Choosing N-representability conditions beyond P, Q and G: two C–H σ bonds and one unpaired electron of the radical C[CH]S with its C1–H6 bond stretched to 1.40 Å

The radical C₂H₅S (SMILES C[CH]S, with its heavy atoms numbered from the left), with its C1–H6 bond stretched from 1.09 to 1.40 Å. Bond lengths in Å: C1–H5 1.10. We keep 5 electrons in 5 localized ROHF/6-31G* orbitals of the doublet, and freeze the other 28. Filled in the mean field: 1 = σ(C1–H5), 2 = σ(C1–H6). Half filled: 3 = p(C2). Empty: 4 = σ*(C1–H6), 5 = σ*(C1–H5).

H = Σ h_pq E_pq + ½ Σ (pq|rs)(E_pq E_rs − δ_qr E_ps), where E_pq = a_p†a_q + b_p†b_q, and a and b annihilate up and down electrons. Our bounds are for this finite model, defined by these rounded integrals, with h_pq = h_qp, (pq|rs) = (qp|rs) = (rs|pq) and all others zero. Repulsion integrals under 8 were replaced by their mean field. All energies are in millihartree.
h11 = −2355, h22 = −2100, h33 = −1349, h44 = −1614, h55 = −1465, h12 = −114, h13 = 32, h14 = −50, h15 = −184, h23 = −3, h24 = −228, h25 = −39, h34 = 26, h35 = −53, h45 = −48
(11|11) = 682, (11|22) = 373, (11|33) = 266, (11|44) = 400, (11|55) = 627, (22|22) = 578, (22|33) = 247, (22|44) = 559, (22|55) = 376, (33|33) = 504, (33|44) = 254, (33|55) = 266, (44|44) = 584, (44|55) = 405, (55|55) = 627
(12|12) = 16, (13|13) = 17, (14|14) = 20, (15|15) = 151, (24|24) = 158, (25|25) = 16, (35|35) = 13, (45|45) = 21
(11|12) = 12, (11|13) = −54, (11|15) = 9, (11|24) = 105, (11|25) = 25, (11|35) = 35, (11|45) = 9, (22|12) = 25, (22|13) = −9, (22|14) = 25, (22|15) = 79, (22|23) = 23, (22|34) = −20, (22|45) = 9, (33|13) = 39, (33|15) = 24, (33|23) = −20, (33|24) = 36, (33|34) = 25, (33|35) = −36, (33|45) = −14, (44|12) = 18, (44|13) = −9, (44|14) = 19, (44|15) = 95, (44|23) = 21, (44|34) = −21, (55|12) = 8, (55|13) = −48, (55|24) = 110, (55|25) = 18, (55|35) = 36
(12|14) = 17, (12|15) = 10, (12|25) = 12, (12|45) = 14, (13|15) = 17, (13|35) = −11, (14|25) = 13, (14|45) = 17, (15|24) = 43, (15|35) = −24, (23|24) = −13, (24|34) = 13, (25|45) = 16

How cheaply can we bound the energy E of the lowest doublet to within 0.4? The variational 2-RDM (two-electron reduced density matrix) lower bound, or bootstrap, is a semidefinite program. Its unknowns are the one- and two-body moments (expectation values), and it minimizes ⟨H⟩ under conditions that the true state meets. The moments that it finds, the minimizer, need not be those of any state. They can be taken real, and averaged over spin rotations. For an open shell, averaging over rotations makes the program smaller but the bound weaker. We start with the sum rules ⟨N⟩ = 5, ⟨E_pq N⟩ = 5⟨E_pq⟩ and ⟨S²⟩ = ¾, and with ⟨O†O⟩ ≥ 0 for every O that removes two electrons (the P condition), adds two (Q) or moves one (G). At each step we try further conditions, going on to larger ones, up to a limit, if none gains much. We shortlist them by their results, and from that list keep the cheapest that meets the target, or else the cheapest that gains at least half as much as the best.

For orbital 1, say, α1 = a1†a1, β1 = b1†b1, α1′ = 1 − α1, n1 = E11, m1 = 2 − n1, S1 is its spin, and s1 and d1 project on single and double occupation. A configuration lists the number of electrons in each orbital. The upper bound comes from a truncated configuration-interaction (CI) trial state, here CI in the configurations 22100, 20120, 02102, 11111, 12101, 12002, 20210, 21020, 02201, 00122, 11120 and 02120, at −6569.796. Its main configurations, with their weights rounded down, are 22100 97.0%, 20120 1.9%, 02102 0.71%, 11111 0.16%, 12101 0.03%, 12002 0.03%. We build several such states with the help of full CI, which is affordable here, and pick one with a small error. Full CI also guides the search, by showing how much is left to gain. Numbers are computed in floating point unless they are called proved. Proved bounds are rounded outwards. Unproved energies and gains can be off by 1 in their last digit, as we round them so that they add up. Working uses the printed numbers, an expectation value given without working uses the unrounded moments, and a 0 may be a small number rounded.

Step 1. P, Q and G give −6572.334, which leaves a gap of 2.538. We show a few of the moments, rounded, in units of 10⁻⁴. We mostly pick ones that differ a lot from the trial state's, or that a test below depends on.
moment | meaning | trial state | minimizer
d5 | σ*(C1–H5) doubly occupied | 77 | 93
m2n4 | holes in σ(C1–H6) times electrons in σ*(C1–H6) | 809 | 859
S1·S3 | spin correlation of σ(C1–H5) and p(C2) | −2 | −25
S2·S3 | spin correlation of σ(C1–H6) and p(C2) | 0 | 38
S2·S5 | spin correlation of σ(C1–H6) and σ*(C1–H5) | 4 | 7
S3·S4 | spin correlation of p(C2) and σ*(C1–H6) | 0 | 11
E51² | a pair from σ(C1–H5) to σ*(C1–H5) | −1704 | −1783
Against the trial state, the minimizer changes the terms of H that move no electrons by +3.57. Among the others, it saves most on moving a pair from σ(C1–H5) to σ*(C1–H5) (−1.19), then two electrons from σ(C1–H5) and σ(C1–H6) to σ*(C1–H6) and σ*(C1–H5) (−1.01), then a pair from σ(C1–H6) to σ*(C1–H6) (−0.94).

Erdahl's T1 condition is ⟨O†O + OO†⟩ ≥ 0 for any sum O of products of three annihilators. The three-body terms cancel. T2 is like T1, but for products of a creator followed by two annihilators. The negative eigenvalues of the whole T1 matrix, over spin orbitals, add up to −585 in those units, with most weight on products of the orbitals 135 (25%), 234 (23%), 145 (10%) and 124 (6%). Those of T2 add up to −2329, led by 2†23 (6%), 5†35 (6%), 3†24 (6%) and 2†15 (5%).

To find the numbered tests, we scan thousands of simple inequalities at the minimizer, and pick a few that it breaks, favouring short ones with a large estimated gain. For contrast, we sometimes add one that it meets.

(1) X = β3 + α4 − α2′ takes integer values, so X(X − 1) ≥ 0.
⟨½X(X − 1)⟩ = ⟨α2′ − α2′β3 − α2′α4 + β3α4⟩ = 219 − 128 − 218 + 108 = −19, which is impossible. The trial state gives 2.6.

(2) The spin of σ(C1–H6) can couple to σ*(C1–H5) only while that holds one electron, and S2·S5 is −¾ in a singlet and ¼ in a triplet. So S2·S5 ≤ ¼ s5.
⟨¼ s5 − S2·S5⟩ = ¼(8) − 7 = −5, which is impossible. The trial state gives 1.4. Mixing in 5/6.4 ≈ 78% of the trial state would repair it, so alone it can close at most that much of the gap.

(3) While p(C2) holds one electron, the other orbitals have spin 0 or 1, to make ½ in all. Then S3·S = ½(S² + S3² − (S − S3)²) is ¾ or −¼. So S3·S ≤ ¾ s3.
⟨S3·S⟩ = ⟨¾ s3 + S1·S3 + S2·S3 + S3·S4 + S3·S5⟩ = ¾(9972) + (−25) + 38 + 11 + (−16) = 7487
⟨¾ s3 − S3·S⟩ = ¾(9972) − 7487 = −8, which is impossible. The trial state gives 3.2. So alone it can close at most 8/11.2 ≈ 71% of the gap.

T2′ extends T2 by letting each of its two squares add its own single annihilators, on any of the same orbitals, to O. Braces limit O to some orbitals. Three sets in braces give the orbitals for each of O's three factors. We can ask that a few orbitals have a positive reduced density matrix, with only the electron numbers and spins that the other orbitals can complete. Its higher moments are new unknowns, shared with any other condition on those orbitals.
A condition's cost is its number of Lagrange multipliers: one for an equation or inequality, and r(r + 1)/2 for each spin block with r rows, which makes 1000 for P, Q and G. Its least eigenvalue is that of its matrix at the current minimizer, in the moments' units, with a row for each distinct product of operators. Its gain is the rise in the bound when we add it and solve again. A density matrix has a row for each allowed state. Higher moments are chosen to make the least eigenvalue as large as possible, even where kept conditions share them.
To search for good orbitals for a type of condition, we estimate the gains of many choices, solve with up to three of the most promising, and list the best. Other candidates may just take the orbitals of a numbered test. In all we solve with 18 conditions, and list 9.
condition | cost | least eigenvalue | gain
(3) alone | 1 | – | 0.046
(2) alone | 1 | – | 0.067
(2) for every choice of orbitals | 20 | – | 0.121
(1) for every choice of orbitals | 30 | – | 0.081
T1 on {1,3,5} | 37 | −15 | 0.349
T2 on {2,5} | 39 | −5.7 | 0.052
T2′ on {3,4}†{2}{4} | 58 | −33 | 0.060
density matrix of {1,3,5} | 103 | −1.4 | 0.530
T1 on {1,2}{1,4,5}{2,4,5} | 181 | −18 | 0.821
We keep the density matrix of {1,3,5}, and the gap falls to 2.008.

Step 2.
moment | meaning | trial state | minimizer
d4 | σ*(C1–H6) doubly occupied | 199 | 214
S2·S3 | spin correlation of σ(C1–H6) and p(C2) | 0 | 30
S3·S4 | spin correlation of p(C2) and σ*(C1–H6) | 0 | −24
E51² | a pair from σ(C1–H5) to σ*(C1–H5) | −1704 | −1771
E21E54 | electrons from σ(C1–H5) to σ(C1–H6) and from σ*(C1–H6) to σ*(C1–H5) | −164 | −208

The negative eigenvalues of T1 add up to −433, led by 234 (24%), 135 (15%), 145 (10%) and 124 (9%). Those of T2 add up to −1781, led by 2†23 (6%), 3†24 (6%), 4†34 (6%) and 2†15 (5%).

(4) This tests the amplitude for moving two electrons from σ(C1–H5) and σ*(C1–H6) to σ(C1–H6) and σ*(C1–H5) with the T2 operators u = b4†a2a4 and v = b5†a1a4, writing (u,v) for ⟨u†v + vu†⟩.
(u,u) = ⟨α2α4β4′ + α2′α4′β4⟩ = ⟨α4 − α2′α4 + α2′β4 − α4β4⟩ = 218 − 216 + 213 − 214 = 1
(v,v) = ⟨α1α4β5′ + α1′α4′β5⟩ = ⟨α4 − α1′α4 + α1′β5 − α4β5⟩ = 218 − 17 + 89 − 18 = 272
(u,v) = ⟨−a2†b5†b4a1⟩ = 43
For O = 7u − v, (O,O) = 49(1) + 272 − 14(43) = −281, which is impossible. The trial state gives 93. So alone it can close at most 281/374 ≈ 75% of the gap.

(5) W = S4·S5 − S1·S4 vanishes unless σ*(C1–H6) has an unpaired electron. If only orbital 5 has one too, W ≥ −¾, and if only 1 has, W ≥ −¼. If both have, W is 0 in the quartet and ±½√3 in the doublets. So, rounding down, W ≥ −⅞ s4.
⟨⅞ s4 + S4·S5 − S1·S4⟩ = ⅞(8) + (−7) − 7 = −7, which is impossible. The trial state gives 3.2. So alone it can close at most 7/10.2 ≈ 69% of the gap.

We solve with 17 conditions, and list 8.
condition | cost | least eigenvalue | gain
(5) alone | 1 | – | 0.034
(4) alone | 1 | – | 0.080
density matrix of {3,4} | 15 | −3.3 | 0.032
T1 on {1,4,5} | 37 | −6.1 | 0.066
T2 on {3,4} | 39 | −12 | 0.024
density matrix of {1,4,5} | 103 | −0.69 | 0.275
T2′ on {2,4}†{4}{1,5} | 146 | −18 | 0.139
T1 on {1,2}{1,4,5}{2,4,5} | 181 | −16 | 0.655
We keep T1 on {1,2}{1,4,5}{2,4,5}, and the gap falls to 1.353.

Step 3. The unit is now 10⁻⁵.
moment | meaning | trial state | minimizer
d4 | σ*(C1–H6) doubly occupied | 1995 | 2083
s3 | p(C2) singly occupied | 99898 | 99769
S2·S3 | spin correlation of σ(C1–H6) and p(C2) | −1 | 134
S4·S5 | spin correlation of σ*(C1–H6) and σ*(C1–H5) | −94 | −129
E41E52 | electrons from σ(C1–H5) to σ*(C1–H6) and from σ(C1–H6) to σ*(C1–H5) | −746 | −1853

The negative eigenvalues of T1 add up to −3156, led by 234 (25%), 135 (22%), 245 (9%) and 124 (8%). Those of T2 add up to −11956, led by 3†24 (7%), 4†34 (6%), 2†23 (6%) and 5†35 (5%).

(6) W = 2 S4·S5 + S2·S4 vanishes unless σ*(C1–H6) has an unpaired electron. If only orbital 5 has one too, W ≥ −3/2, and if only 2 has, W ≥ −¾. If both have, W is ¾ in the quartet and −¾ ± ½√3 in the doublets. So, rounding down, W ≥ −(13/8) s4.
⟨(13/8) s4 + 2 S4·S5 + S2·S4⟩ = (13/8)(165) + 2(−129) + (−63) ≈ −53, which is impossible. The trial state gives 52.

We solve with 15 conditions, and list 6.
condition | cost | least eigenvalue | gain
T1 on {2,3,4} | 37 | −229 | 0.146
T2 on {3,4} | 39 | −99 | 0.005
(6) for every choice of orbitals | 60 | – | 0.021
density matrix of {1,4,5} | 103 | −2.2 | 0.225
T2′ on {3,4}†{4}{2,3} | 115 | −109 | 0.082
T1 on {3}{2,3,5}{1,2,4,5} | 151 | −316 | 0.275
We keep T1 on {2,3,4}, and the gap falls to 1.207.

Step 4.
moment | meaning | trial state | minimizer
m1n5 | holes in σ(C1–H5) times electrons in σ*(C1–H5) | 3231 | 3442
m2n5 | holes in σ(C1–H6) times electrons in σ*(C1–H5) | 231 | 523
n4n5 | electrons in σ*(C1–H6) times electrons in σ*(C1–H5) | 231 | 510
E41E52 | electrons from σ(C1–H5) to σ*(C1–H6) and from σ(C1–H6) to σ*(C1–H5) | −746 | −1676
E43E54 | electrons from p(C2) to σ*(C1–H6) and from σ*(C1–H6) to σ*(C1–H5) | 0 | −396
Against the trial state, the minimizer changes the terms of H that move no electrons by +1.91. Among the others, it saves most on moving two electrons from σ(C1–H5) and σ(C1–H6) to σ*(C1–H6) and σ*(C1–H5) (−0.59), then a pair from σ(C1–H6) to σ*(C1–H5) (−0.34), then a pair from σ(C1–H6) to σ*(C1–H6) (−0.31).

The negative eigenvalues of T1 add up to −2463, led by 135 (20%), 234 (20%), 245 (11%) and 145 (9%). Those of T2 add up to −9605, led by 4†34 (6%), 3†15 (6%), 3†24 (6%) and 5†35 (6%).

(7) This tests the amplitude for moving two electrons from σ(C1–H6) and σ*(C1–H6) to σ(C1–H5) and σ*(C1–H5) with the T1 operators u = a1a3a5, v = a2a3a4 and w = a1a3a4.
(u,u) = ⟨α1α3α5 + α1′α3′α5′⟩ = ⟨α1′ − α1′α3 − α1′α5 + α3α5⟩ = 932 − 481 − 879 + 442 = 14
(v,v) = ⟨α2α3α4 + α2′α3′α4′⟩ = ⟨α2′ − α2′α3 − α2′α4 + α3α4⟩ = 2157 − 1074 − 2112 + 1071 = 42
(w,w) = ⟨α1α3α4 + α1′α3′α4′⟩ = ⟨α1′ − α1′α3 − α1′α4 + α3α4⟩ = 932 − 481 − 115 + 1071 = 1407
(u,v) = ⟨a1†a5†a4a2⟩ = −33
(u,w) = ⟨−a5†a4α1′ + a5†a4α3⟩ = −1 + 123 = 122
(v,w) = ⟨−a2†a1 + a2†a1α3 + a2†a1α4⟩ = −138 + 134 + 103 = 99
For O = 11u + 8v − w, (O,O) = 121(14) + 64(42) + 1407 + 176(−33) − 22(122) − 16(99) = −4287, which is impossible. The trial state gives 2948.

(8) This tests the amplitude for moving an electron from p(C2) to σ*(C1–H5) with the T2 operators u = b4†a4a5, v = b5†a3a5 and w = b5†a4a5.
(u,u) = ⟨α4β4′α5 + α4′β4α5′⟩ = ⟨β4 − α4β4 + α4α5 − β4α5⟩ = 2167 − 2067 + 88 − 167 = 21
(v,v) = ⟨α3α5β5′ + α3′α5′β5⟩ = ⟨β5 + α3α5 − α3β5 − α5β5⟩ = 927 + 442 − 462 − 823 = 84
(w,w) = ⟨α4α5β5′ + α4′α5′β5⟩ = ⟨β5 + α4α5 − α4β5 − α5β5⟩ = 927 + 88 − 167 − 823 = 25
(u,v) = ⟨−a4†b5†b4a3⟩ = 95
(u,w) = ⟨b5†b4 − b5†b4α4 − b5†b4α5⟩ = 30 − 15 − 10 = 5
(v,w) = ⟨a4†a3α5 − a4†a3β5⟩ = −59 − 22 = −81
For O = u − v − w, (O,O) = 21 + 84 + 25 − 2(95) − 2(5) + 2(−81) = −232, which is impossible. The trial state gives 174.

Doublet or quartet limits O to that spin.
We solve with 27 conditions, and list 12. From a long list like this one we also drop some at random, but never the best of all.
condition | cost | least eigenvalue | gain
(7) with any coefficients | 6 | −25 | 0.055
density matrix of {1,4} | 15 | −3.2 | 0.003
T1 on {1,2,3} | 37 | 54 | 0.000
T2 on {1,2} | 39 | 35 | 0.000
T2 on {4,5}†{5}{3,4} | 46 | −77 | 0.007
density matrix of {1,4,5} | 103 | −1.7 | 0.175
density matrix of {3,4,5} | 103 | −18 | 0.050
T2′ on {4,5}†{1}{1,4,5} | 146 | −14 | 0.011
T1 on {3}{2,3,5}{1,2,4,5} | 151 | −152 | 0.131
T1 on {1,2,3,4} | 220 | −128 | 0.194
quartet T2 on {1,2,3,4,5}†{1,4,5}{2,4,5} | 465 | −122 | 0.159
T1 on {1,5}{1,2,4}{2,3,4,5} | 480 | −181 | 0.355
We keep T1 on {1,2,3,4}, and the gap falls to 1.013.

Step 5. The unit is now 10⁻⁴.
moment | meaning | trial state | minimizer
m2n4 | holes in σ(C1–H6) times electrons in σ*(C1–H6) | 809 | 834
m2n5 | holes in σ(C1–H6) times electrons in σ*(C1–H5) | 23 | 48
n4n5 | electrons in σ*(C1–H6) times electrons in σ*(C1–H5) | 23 | 43
E12E53 | electrons from σ(C1–H6) to σ(C1–H5) and from p(C2) to σ*(C1–H5) | 0 | −27
E41E52 | electrons from σ(C1–H5) to σ*(C1–H6) and from σ(C1–H6) to σ*(C1–H5) | −75 | −147

The negative eigenvalues of T1 add up to −157, led by 234 (18%), 135 (18%), 145 (15%) and 125 (10%). Those of T2 add up to −604, led by 5†35 (7%), 3†15 (7%), 2†15 (7%) and 4†15 (6%).

(9) Let T = S4 + S5, the spin of σ*(C1–H6) and σ*(C1–H5), and R = S − T. They must couple to spin ½, so T·S = ½(S² + T² − R²) is 0 if T² = 0, and otherwise has these ranges: T² = ¾, −¼ to ¾; T² = 2, −½ to 1. So T² − T·S ≥ 0.
⟨T·R⟩ = ⟨S1·S4 + S2·S4 + S3·S4 + S1·S5 + S2·S5 + S3·S5⟩ = 5 + (−6) + 1 + (−6) + 5 + (−2) = −3
With T·S = T² + T·R, ⟨T² − T·S⟩ = ⟨−T·R⟩ = 3, so it holds. The trial state gives 6.4.

(10) This tests the amplitude for moving two electrons from σ(C1–H6) and p(C2) to σ(C1–H5) and σ*(C1–H5) with the T1 operators u = a1a4a5 and v = a2a3a4.
(u,u) = ⟨α1α4α5 + α1′α4′α5′⟩ = ⟨α1′ − α1′α4 − α1′α5 + α4α5⟩ = 92 − 10 − 87 + 7 = 2
(v,v) = ⟨α2α3α4 + α2′α3′α4′⟩ = ⟨α2′ − α2′α3 − α2′α4 + α3α4⟩ = 216 − 108 − 210 + 107 = 5
(u,v) = ⟨−a1†a5†a3a2⟩ = 7
For O = u − v, (O,O) = 2 + 5 − 2(7) = −7, which is impossible. The trial state gives 4.4. So alone it can close at most 7/11.4 ≈ 61% of the gap.

(11) This tests the amplitude for moving two electrons from σ(C1–H6) and p(C2) to σ(C1–H5) and σ*(C1–H5) with the T2 operators u = b3†a1a5, v = b4†a1a5, w = b5†a2a5 and x = b5†a4a5.
(u,u) = ⟨α1β3′α5 + α1′β3α5′⟩ = ⟨α5 + α1′β3 − α1′α5 − β3α5⟩ = 92 + 46 − 87 − 46 = 5
(v,v) = ⟨α1β4′α5 + α1′β4α5′⟩ = ⟨α5 + α1′β4 − α1′α5 − β4α5⟩ = 92 + 13 − 87 − 15 = 3
(w,w) = ⟨α2α5β5′ + α2′α5′β5⟩ = ⟨α5 − α2′α5 + α2′β5 − α5β5⟩ = 92 − 10 + 14 − 82 = 14
(x,x) = ⟨α4α5β5′ + α4′α5′β5⟩ = ⟨β5 + α4α5 − α4β5 − α5β5⟩ = 92 + 7 − 15 − 82 = 2
(u,v) = ⟨b4†b3α1′ − b4†b3α5⟩ = −2 − 0 = −2
(u,w) = ⟨−a1†b5†b3a2⟩ = 7
(u,x) = ⟨−a4†b3†b5a1⟩ = 6
(v,w) = ⟨−a1†b5†b4a2⟩ = 5
(v,x) = ⟨−a4†b4†b5a1⟩ = 0
(w,x) = ⟨a4†a2α5 − a4†a2β5⟩ = −1 − 0 = −1
For O = u + v − w − x, (O,O) = 5 + 3 + 14 + 2 + 2(−2) − 2(7) − 2(6) − 2(5) − 2(0) + 2(−1) = −18, which is impossible. The trial state gives 22.5. So alone it can close at most 18/40.5 ≈ 44% of the gap.

We solve with 18 conditions, and list 10.
condition | cost | least eigenvalue | gain
(11) alone | 1 | – | 0.003
(10) alone | 1 | – | 0.004
(10) with any coefficients | 3 | −3.6 | 0.004
(9) for every choice of orbitals | 10 | – | 0.000
T1 on {1,2,3} | 37 | 4.8 | 0.000
density matrix of {1,4,5} | 103 | −0.13 | 0.114
T2′ on {4,5}†{1,2}{4,5} | 336 | −2.0 | 0.030
T2 on {1,4,5} | 423 | −1.3 | 0.010
T1 on {1,5}{3,4,5}{1,2,3,4} | 480 | −12 | 0.280
T1 on {1,5}{1,2,4}{2,3,4,5} | 480 | −10 | 0.231
We keep T1 on {1,5}{3,4,5}{1,2,3,4}, and the gap falls to 0.733.

Step 6.
moment | meaning | trial state | minimizer
m1m2 | holes in σ(C1–H5) times holes in σ(C1–H6) | 24 | 37
m1n4 | holes in σ(C1–H5) times electrons in σ*(C1–H6) | 28 | 44
m2n5 | holes in σ(C1–H6) times electrons in σ*(C1–H5) | 23 | 38
E42² | a pair from σ(C1–H6) to σ*(C1–H6) | −2762 | −2781
E41E52 | electrons from σ(C1–H5) to σ*(C1–H6) and from σ(C1–H6) to σ*(C1–H5) | −75 | −118

The negative eigenvalues of T1 add up to −32, led by 234 (25%), 245 (21%), 135 (12%) and 145 (10%). Those of T2 add up to −179, led by 5†15 (9%), 1†15 (9%), 2†24 (6%) and 4†24 (6%).

We solve with 21 conditions, and list 9.
condition | cost | least eigenvalue | gain
density matrix of {2,3,5} | 103 | −0.32 | 0.013
T1 on {2,3,4,5} | 220 | −3.8 | 0.013
T2 on {2,3,5} | 423 | −0.40 | 0.000
T1 on {1,5}{1,2,4}{2,3,4,5} | 480 | −1.4 | 0.051
T2′ on {2,3,5}†{2,5}{4,5} | 480 | −2.0 | 0.001
T1 on {1,2}{1,4,5}{2,3,4,5} | 480 | −5.5 | 0.126
density matrix of {1,3,4,5} | 750 | −0.16 | 0.205
all of T1 | 875 | −6.2 | 0.251
T2′ on {1,2,3,4}†{3,4,5}{3,4,5} | 1159 | −2.0 | 0.111
We keep T1 on {1,2}{1,4,5}{2,3,4,5}, and the gap falls to 0.607.

Step 7.
moment | meaning | trial state | minimizer
m1m2 | holes in σ(C1–H5) times holes in σ(C1–H6) | 24 | 35
m1n4 | holes in σ(C1–H5) times electrons in σ*(C1–H6) | 28 | 41
m2n5 | holes in σ(C1–H6) times electrons in σ*(C1–H5) | 23 | 35
E42² | a pair from σ(C1–H6) to σ*(C1–H6) | −2762 | −2777
E52² | a pair from σ(C1–H6) to σ*(C1–H5) | −2 | −153
Against the trial state, the minimizer changes the terms of H that move no electrons by +1.15. Among the others, it saves most on moving a pair from σ(C1–H6) to σ*(C1–H5) (−0.24), then a pair from σ(C1–H6) to σ*(C1–H6) (−0.24), then two electrons from σ(C1–H5) and σ(C1–H6) to σ*(C1–H6) and σ*(C1–H5) (−0.24).

The negative eigenvalues of T1 add up to −13, led by 145 (16%), 125 (13%), 244 (10%) and 135 (9%). Those of T2 add up to −97, led by 5†15 (15%), 1†15 (12%), 4†24 (8%) and 2†24 (8%).

We solve with 22 conditions, and list 9.
condition | cost | least eigenvalue | gain
density matrix of {1,2,5} | 103 | −0.02 | 0.007
T1 on {1,2,3,5} | 220 | −0.14 | 0.001
T2 on {1,2,3} | 423 | 2.6 | 0.000
density matrix of {1,3,4,5} | 750 | −0.11 | 0.130
all of T1 | 875 | −1.9 | 0.125
T2′ on {3,4,5}†{1,2}{1,2,3,5} | 1201 | −2.9 | 0.094
T2 on {1,3,4,5} | 2380 | −1.3 | 0.024
T2 on {1,2,4,5}†{1,3,4}{2,3,5} | 2874 | −1.4 | 0.030
T2′ on {1,2,4,5}†{1,2,3,4,5}{1,2,3,4,5} | 6925 | −5.3 | 0.229
We keep T2′ on {1,2,4,5}†{1,2,3,4,5}{1,2,3,4,5}, and the gap falls to 0.378.

These seven additions cost 8426, and meet the target. Leaving out each addition in turn would lose 0.000, 0.000, 0.000, 0.000, 0.010, 0.002 and 0.229. So T1 on {1,2}{1,4,5}{2,3,4,5}, the costliest that the target can spare, could now be dropped, which would save 480 and leave a gap of 0.380. For comparison, P, Q and G would leave 0.482 with all of T1 at a cost of 875, or 0.277 with all of T2′ at a cost of 10455.

For the member of the multiplet with Sz = S, which S₊ annihilates, instead of the average over rotations, P, Q and G alone would cost 2795 and leave an energy gap of 1.571.

For the conditions that we kept, the Lagrange multipliers write H as a constant plus terms with nonnegative expectation values (a sum-of-squares certificate, too long to print). Rounding them and the trial state, checking in exact arithmetic and rounding the result outwards proves −6570.175 ≤ E ≤ −6569.796.
Evaluating the certificate in the trial state shows where the remaining gap is, rounded so as to add up: 0.025 in P, 0.046 in Q, 0.079 in G, 0.036 in T1 on {1,5}{3,4,5}{1,2,3,4}, 0.012 in T1 on {1,2}{1,4,5}{2,3,4,5} and 0.180 in T2′ on {1,2,4,5}†{1,2,3,4,5}{1,2,3,4,5}. The other conditions have under 0.001 each. Full CI gives −6570.042, so 0.246 of the gap is the trial state's own error.